A particle in a polyiamond of 31 triangles

·· ·· ·· ·· ▲A ·· ·· ·· ·· ··
·· ·· ▼B ▲C ▼D ▲E ▼F ·· ·· ··
·· ▼G ▲H ▼I ▲J ▼K ▲L ▼M ▲N ··
▼O ▲P ▼Q ▲R ▼S ▲T ▼U ▲V ▼W ▲X
·· ·· ▲Y ▼Z ▲a ▼b ▲c ▼d ▲e ··

These equilateral triangles of side 1 are joined along their common edges. Bound the lowest eigenvalue λ₁ of the continuum −∇² with hard walls. How much must be known about the higher levels?

Bounds are rounded outwards (lower ones down, upper ones up), and the tabulated levels μ are rounded down and Ritz values up. Gaps come from the printed bounds.

The area is 31√3/4, so Faber–Krahn gives λ₁ ≥ 1.353. Along the three lattice directions, chord lengths ℓ are at most (5, 4, 4) in K and S; (4, 4, 4) in I and J; (5, 5, 3) in U and V. Each chord costs at least π²/ℓ², |∇ψ|² is 2/3 of the three squared derivatives' sum, and no triangle, listed or not, has a smaller Σ1/ℓ² than the first, so λ₁ ≥ (2π²/3)(1/25 + 1/16 + 1/16) ≥ 1.085.

Crouzeix–Raviart functions are linear on each triangle and match only at edge midpoints. Their lowest level μ obeys μu = 16u − 4s, where s sums u over the other edges of an edge's two triangles. By Collatz–Wielandt, the largest s/u for any positive u on the 36 inner edges bounds μ from below:

edge | u | s | s/u ≤
AD | 22 | 39 + 40 = 79 | 3.591
BC | 26 | 39 + 53 = 92 | 3.539
CD | 39 | 22 + 26 + 53 + 40 = 141 | 3.616
CI | 53 | 26 + 39 + 55 + 73 = 193 | 3.642
DE | 40 | 22 + 39 + 27 + 57 = 145 | 3.625
EF | 27 | 40 + 57 = 97 | 3.593
EK | 57 | 40 + 27 + 76 + 65 = 208 | 3.650
GH | 28 | 55 + 46 = 101 | 3.608
HI | 55 | 53 + 28 + 46 + 73 = 200 | 3.637
HQ | 46 | 28 + 55 + 30 + 54 = 167 | 3.631
IJ | 73 | 53 + 55 + 76 + 82 = 266 | 3.644
JK | 76 | 57 + 73 + 82 + 65 = 277 | 3.645
JS | 82 | 73 + 76 + 72 + 78 = 299 | 3.647
KL | 65 | 57 + 76 + 40 + 64 = 237 | 3.647
LM | 40 | 65 + 64 + 17 = 146 | 3.650
LU | 64 | 65 + 40 + 71 + 57 = 233 | 3.641
MN | 17 | 40 + 19 = 59 | 3.471
NW | 19 | 17 + 36 + 16 = 69 | 3.632
OP | 9 | 30 | 3.334
PQ | 30 | 46 + 9 + 54 = 109 | 3.634
QR | 54 | 46 + 30 + 72 + 48 = 196 | 3.630
RS | 72 | 82 + 54 + 48 + 78 = 262 | 3.639
RZ | 48 | 54 + 72 + 21 + 28 = 175 | 3.646
ST | 78 | 82 + 72 + 71 + 59 = 284 | 3.642
TU | 71 | 64 + 78 + 59 + 57 = 258 | 3.634
Tb | 59 | 78 + 71 + 33 + 32 = 214 | 3.628
UV | 57 | 64 + 71 + 36 + 37 = 208 | 3.650
VW | 36 | 19 + 57 + 37 + 16 = 129 | 3.584
Vd | 37 | 57 + 36 + 24 + 17 = 134 | 3.622
WX | 16 | 19 + 36 = 55 | 3.438
YZ | 21 | 48 + 28 = 76 | 3.620
Za | 28 | 48 + 21 + 33 = 102 | 3.643
ab | 33 | 59 + 28 + 32 = 119 | 3.607
bc | 32 | 59 + 33 + 24 = 116 | 3.625
cd | 24 | 37 + 32 + 17 = 86 | 3.584
de | 17 | 37 + 24 = 61 | 3.589

So μ ≥ 16 − 4×73/20 = 7/5, from LM. Liu's bound 1/λ₁ ≤ 1/μ + (0.1893h)² allows for what such functions miss on triangles of side h. With h = 1 it gives λ₁ ≥ 1.333. From above, take a continuous piecewise linear ψ with these values on the lattice with h = 1/2, where dots lie on the wall:

                     ·
                   ·   ·
         ·   ·   ·   2   ·   ·   ·
           ·   3   6   6   3   ·
     ·   ·   ·   8  11   9   ·   ·   ·
       ·   3   9  15  16  13   8   4   ·
 ·   ·   ·   7  14  19  19  15  10   4   ·
   ·   1   3   9  16  19  18  13   7   2   ·
     ·   ·   ·   9  14  15  13   8   ·   ·   ·
           ·   3   7   8   8   6   3   ·
         ·   ·   ·   ·   ·   ·   ·   ·   ·

With Σψ² = 4708 and Σψψ′ = 12450 over neighbouring pairs, λ₁ ≤ 32(14124 − 12450)/(14124 + 12450) ≤ 2.016. On finer meshes, the same two methods give:

h | edges | μ | lower | upper | gap/upper | time
1/2 | 165 | 1.673 | 1.648 | 2.008 | 18% | 10 ms
1/4 | 702 | 1.7579 | 1.751 | 1.888 | 7.3% | 20 ms
1/8 | 2892 | 1.792 | 1.790 | 1.846 | 3.0% | 50 ms
1/16 | 11736 | 1.807 | 1.806 | 1.829 | 1.3% | 0.6 s (also bounding λ₂ to λ₅)

The finest mesh also proves λ₂ ≥ ρ = 3.86. For a normalized trial state u of energy Λ < ρ and a field σ with div σ = −Λu, let η² = ∫|σ − ∇u|². Lehmann–Goerisch gives 1/λ₁ ≤ 1/Λ + ρη²/(Λ²(ρ − Λ)).

degree | triangles | η² | lower | upper Λ | gap/upper | time
2 | 124 | 0.042 | 1.769 | 1.8471 | 4.2% | 10 ms
4 | 124 | 0.011 | 1.803 | 1.8246 | 1.2% | 20 ms
2 | 264, graded | 0.0055 | 1.812 | 1.823 | 0.60% | 20 ms
4 | 404, graded | 5.2×10⁻⁵ | 1.817636 | 1.817735 | 0.0054% | 60 ms

Keep degree 4 without grading, whose lowest Ritz values are 1.825, 3.894, 4.908 and 7.129. With n states, ρ must bound level n + 1 and exceed the n-th of these.

n | source of ρ | ρ | λ₁ ≥ | gap/1.825
1 | two equal discs (Krahn–Szegő) | 2.70 | 1.790 | 1.9%
1 | h = 1/2 | 3.47 | 1.801 | 1.3%
1 | h = 1/4 | 3.73 | 1.802 | 1.3%
1 | h = 1/16 | 3.86 | 1.803 | 1.2%
2 | h = 1/16 | 4.86 | 1.806 | 1.0%
4 | h = 1/16 | 7.54 | 1.809 | 0.88%